Bounds on ground-state correlations in the depleted Kondo model on the diamond chain with flux π at n = 1/2

Spin-½ electrons move on an infinite one-dimensional lattice with sites A, B and C in each cell. Each site i of kind B or C also has a localized spin ½, labelled i′. Each cell's bonds, with the far end's cell offset in brackets, are A–B, A–C, B–A(1), with t = 1; C–A(1), with t = −1. Coordination numbers are 4 for A, and 2 for B and C.

  H = −Σ_bonds t T_ij + Σ_sites J_K S_i·S_i′,

with T_ij = Σ_σ (c†_iσ c_jσ + h.c.), n_i = n_i↑ + n_i↓ and S_i the spin at i. Here J_K = 0 on A; J_K = 6 on B and C. There are n = 1/2 electrons per site, or 3/2 per cell, and e is the ground-state energy per site. What can be proved about ⟨S(B0)·S(B0′)⟩ and ⟨d(B0)⟩, with d_i = n_i↑ n_i↓, and about other local means, in any ground state averaged over the translations and point symmetries of H? Sites are named by position, so B1 is site B of cell 1.

Bounds and proved ranges are rounded outwards (lower ends down, upper ends up), and a tiny safety margin can shift even round values. Percentages and ratios come from the printed numbers.

Averaging also over spin rotations changes none of the means bounded here. The state's expectation values (moments) have the given density, and obey four more kinds of constraint. Minimizing and maximizing a mean over all symmetric moments that do so is a semidefinite program, whose dual certifies the range. Symmetries may change signs of c, so within a type a hopping on a bond of opposite t counts with a minus sign.

Positivity: ⟨O†O⟩ ≥ 0 for every O on one bond, and for all linear combinations of the following. Operators are taken from windows: those of radius 0 to 2, counted in bonds, around the site A0 hold 1, 5 and 7 sites. The largest supplies c_i; {b_i, S_i′ c_i}. That of radius 1 supplies S_i; {n_i, n_i², S_i S_i′}; c_i c_i; c†_i c_j; c_i c_j; ñ_i c_j; S_i c_j; c†_i c_j c_j; S_i S_j; S_i c_l. Here a pair i, j is a bond; l is two bonds from i; ñ_i = n_i − 1; b_iσ = (2n_i,−σ − 1)c_iσ. Adjoints and all spin components are included, and an index may be primed. These involve 451 moments and give e ≥ −2.49230.

Energy: a ground state lies below every trial state. Uncorrelated sites, filled at random so as to minimize just the on-site terms, have energy −2.25. A Fermi sea among frozen local spins in a doubled cell (a net spin of 0.08 per site, densities that differ by up to 0.34 on equivalent sites) gives e ≤ −1.31433. Matrix-product states of bond dimension 16, 40 and 100 give e ≤ −2.48520, −2.48559 and −2.48564. So the moments' energy is held below −2.48564.

Stationarity: ⟨[H, O]⟩ = 0 for every number-conserving O. A search among O of low degree gave twelve independent equations with no new moments, raising the bound to −2.49223. An example follows. We write S_ij = ½ c†_i σ c_j + h.c. (σ being the Pauli matrices).
O = Σ_σ c†_iσ c_jσ − h.c., with i = B1, j = A1, gives after merging equivalent terms
  −2⟨n(A1)⟩ + 2⟨n(B1)⟩ + ⟨T(B0,B1)⟩ − ⟨T(C0,B1)⟩ + 6⟨S(B1′)·S(A1,B1)⟩ = 0.
From the best trial state's unrounded means these terms are about −0.2567, 1.3716, 0.1405, 0.1405 and −1.3959, which cancel to four decimals. Without stationarity, the moments found at the lowest and highest ⟨S(B0)·S(B0′)⟩ make it 0.30 and −0.26.

Stability: the state is a ground state of H − μN for some chemical potential μ, so ⟨O†[H − μN, O]⟩ ≥ 0. This is imposed for linear combinations of one-site operators from the window of radius 1. Since μ is unknown, they have to conserve N. For Hermitian O it is the sum rule ⟨[O, [H, O]]⟩ ≥ 0, and with X_ij = Σ_σ (c†_iσ c_jσ + h.c.) n_i,−σ:
  O = n(B0) gives 2⟨T(A0,B0)⟩ ≥ 0;
  O = d(B0) gives 2⟨X(B0,A0)⟩ ≥ 0;
  O = Sᶻ(B0) gives 0.5⟨T(A0,B0)⟩ − 4⟨S(B0)·S(B0′)⟩ ≥ 0.

The table has the proved ranges as constraints are added, and then as some are weakened again.
constraints | ⟨S(B0)·S(B0′)⟩ | ⟨d(B0)⟩ | seconds
single bonds and energy | −0.5580 to −0.2702 | 0.0000 to 0.0641 | 0.1
positivity and energy | −0.5251 to −0.4905 | 0.0000 to 0.0020 | 3
+ stationarity | −0.5156 to −0.5037 | 0.0000 to 0.0017 | 3
+ stability | −0.5156 to −0.5037 | 0.0000 to 0.0017 | 3
all four, with the mean-field ceiling −1.31433 | −0.5295 to −0.1528 | 0.0000 to 0.1892 | 3
no energy ceiling | −0.5295 to 0.0001 | 0.0000 to 0.3031 | 3
no energy ceiling and no stability | −0.5296 to 0.1742 | 0.0000 to 0.3333 | 3
For ⟨S(B0)·S(B0′)⟩, stationarity narrows the range by 66%. With no ceiling it is 45 times as wide, and there stability cuts 25% of the range.

With all constraints, and P_ij = c†_i↑ c†_i↓ c_j↓ c_j↑ + h.c., the proved ranges are these, beside uncertified values.
mean | bonds apart | proved range | best trial state | mean field
⟨n(B0)⟩ | 0 | 0.677 to 0.689 | 0.686 | 0.509
⟨n(A0)⟩ | 0 | 0.123 to 0.146 | 0.128 | 0.482
⟨d(B0)⟩ | 0 | 0.0000 to 0.0017 | 0.0004 | 0.0113
⟨d(A0)⟩ | 0 | 0.0012 to 0.0068 | 0.0030 | 0.0516
⟨T(A0,B0)⟩ | 1 | 0.317 to 0.354 | 0.326 | 0.634
⟨T(B0,B1)⟩ | 2 | −0.014 to 0.338 | 0.140 | 0.329
⟨S(B0)·S(B0′)⟩ | 0 | −0.5156 to −0.5037 | −0.5129 | −0.1172
⟨S(A0)·S(B0)⟩ | 1 | −0.0063 to 0.0037 | −0.0009 | −0.0251
⟨S(B0)·S(B1)⟩ | 2 | −0.032 to 0.028 | −0.0004 | −0.024
⟨S(B0)·S(C0)⟩ | 2 | −0.030 to 0.028 | −0.00001 | 0.002
⟨S(B0′)·S(C1′)⟩ | 2 | −0.213 to 0.190 | −0.010 | 0.000
⟨n(A0) n(B0)⟩ | 1 | 0.043 to 0.082 | 0.060 | 0.165
⟨n(B0) n(C0)⟩ | 2 | 0.281 to 0.656 | 0.414 | 0.244
⟨n(B0) n(B1)⟩ | 2 | 0.273 to 0.655 | 0.445 | 0.238
⟨P(A0,B0)⟩ | 1 | −0.0020 to 0.0040 | 0.0010 | 0.0239

The sign of the spin correlation is antiferromagnetic for ⟨S(B0)·S(B0′)⟩, and left open for ⟨S(A0)·S(B0)⟩, ⟨S(B0)·S(B1)⟩, ⟨S(B0)·S(C0)⟩ and ⟨S(B0′)·S(C1′)⟩. The ranges prove, for instance, ⟨n(B0)⟩ > ⟨n(A0)⟩. They exclude the mean-field value of 11 of these means. The energy itself is known to 2.8% of the 0.23564 gained over the uncorrelated sites: −2.49223 ≤ e ≤ −2.48564.